Three proposed lower bounds for Hg⁴¹⁺

In atomic units and in the continuum, 39 electrons around a fixed charge 80 have H = Σ (pᵢ²/2 − 80/rᵢ) + Σ 1/rᵢⱼ, with 741 pairs. E is the lowest energy.
Test these claims.
(a) The shells hold 2, 8, 18, 11. Each electron is screened by those in lower shells and by half of the others in its own, so E ≥ −2·79.5²/2 − 8·74.5²/8 − 18·61.5²/18 − 11·47²/32.
(b) 1/rᵢⱼ ≥ 1/(rᵢ + rⱼ) ≥ (1/rᵢ + 1/rⱼ)/4 reduces the nuclear charge by 38/4, and filling shells gives E ≥ −70.5²·(2 + 8/4 + 18/9 + 11/16)/2.
(c) The repulsion is at least the Hartree energy, and so at least its tangent at a cloud with potential 39(1/r − 14/(e^(14r) − 1)), whose self-energy is below 39²·14/7. The screened levels sum to at least −15025, so E ≥ −15025 − 39²·14/7.

Final and intermediate bounds are rounded outwards (lower ones down, upper ones up) unless marked otherwise, with their coefficients rounded in the safe direction. The gap comes from the printed bounds.

1. A trial state. For this bound, take the filling 1s² 2p⁶ 2s² 3d¹⁰ 3s² 3p⁶ 4f¹¹, which needn't be the atom's own. Average over determinants and drop exchange. By Newton's theorem each pair repels by at most ⟨1/r⟩ of its later member, so each subshell sees a point charge Z* and can be hydrogenic. Within a nodeless one there is a further factor 1 − C(4n, 2n)/16ⁿ, at most 5/8 for 1s, 0.73 for 2p, 0.78 for 3d and 0.81 for 4f. Some combination of hydrogenic 2p and 3p is orthogonal to the 2p already chosen, and serves as 3p with energy at most −Z*²/18; likewise for 2s and 3s.
1s²: Z* = 80 − 5/16 = 79.6875, energy −2·79.6875²/2 ≤ −6350
2p⁶: Z* = 80 − 2 − 2.5·0.73 = 76.175, energy −6·76.175²/8 ≤ −4351
2s²: Z* = 80 − 8 − 0.5 = 71.5, energy −2·71.5²/8 ≤ −1278
3d¹⁰: Z* = 80 − 10 − 4.5·0.78 = 66.49, energy −10·66.49²/18 ≤ −2456
3s²: Z* = 80 − 20 − 0.5 = 59.5, energy −2·59.5²/18 ≤ −393
3p⁶: Z* = 80 − 22 − 2.5 = 55.5, energy −6·55.5²/18 ≤ −1026
4f¹¹: Z* = 80 − 28 − 5·0.81 = 47.95, energy −11·47.95²/32 ≤ −790
The sum gives E ≤ −16644.

2. A bound that holds. The bare shells give −3200·(2 + 8/4 + 18/9 + 11/16) = −21400. Let v = δ/(e^(δr) − 1). Lowering the centrifugal 1/r² to v² + δv makes −80v solvable (Eckart), with levels −(80/n − nδ/2)²/2 for all ℓ < n. Once n²δ ≥ 160 a level counts as 0, which is higher. Their filled sum is at least
S = −(80 − δ/2)² − 4(40 − δ)² − 9(80/3 − 3δ/2)² = −19200 + 1120δ − 49δ²/2, if δ ≥ 10, which unbinds n = 4 and leaves 11 of the 39 at zero energy.
A cloud with potential Q(1/r − v) turns p²/2 − 80/r into Q/80 of the screened operator plus 1 − Q/80 of the bare one, and each is filled separately. The kernel (1 − e^(−μr))/r < 1/r is positive definite, and completing its square about a potential u(r)/r with u(0) = 0 gives Σ 1/rᵢⱼ ≥ Σ u(rᵢ)/rᵢ − ½∫(u′² + u″²/μ²)dr − 39μ/2. For u = Q(1 − rv) the integral term is Q²(δ + δ³/(5μ²))(15 − π²)/36, and (15 − π²)/36 < 1/7. The rows show the best Q from a scan of integers, and one other.
Q = 39, μ = 1.6δ: E ≥ (39/80)S − (41/80)·21400 − (1521/7 + 1521/(35·1.6²) + 39·1.6/2)δ ≥ −20328 + 280.5δ − 11.95δ², at least −18683 for δ = 12.
Q = 43, μ = 1.8δ: E ≥ (43/80)S − (37/80)·21400 − (1849/7 + 1849/(35·1.8²) + 39·1.8/2)δ ≥ −20218 + 286.4δ − 13.17δ², at least −18662 for δ = 11.

3. The claims.
(a) comes to −16413 (rounded down), and is false: the trial state lies at least 231 below it. Newton's theorem makes that the most screening, not the least, so the number is an upper bound.
(b) comes to −16620 (rounded down), and is false: the trial state lies at least 24 below it. The second inequality is reversed: at the radii 1/80 and 16/80 its sides are 4.71 and 21.3.
(c) comes to −18067, which the bounds here don't decide. The argument fails. The Hartree energy counts 39²/2 pairs where there are 741, and knows nothing of exchange or correlation. Step 2 pays for that through μ.

Result: −18662 ≤ E ≤ −16644. The gap is 12.1% of the trial state's total binding, 16644.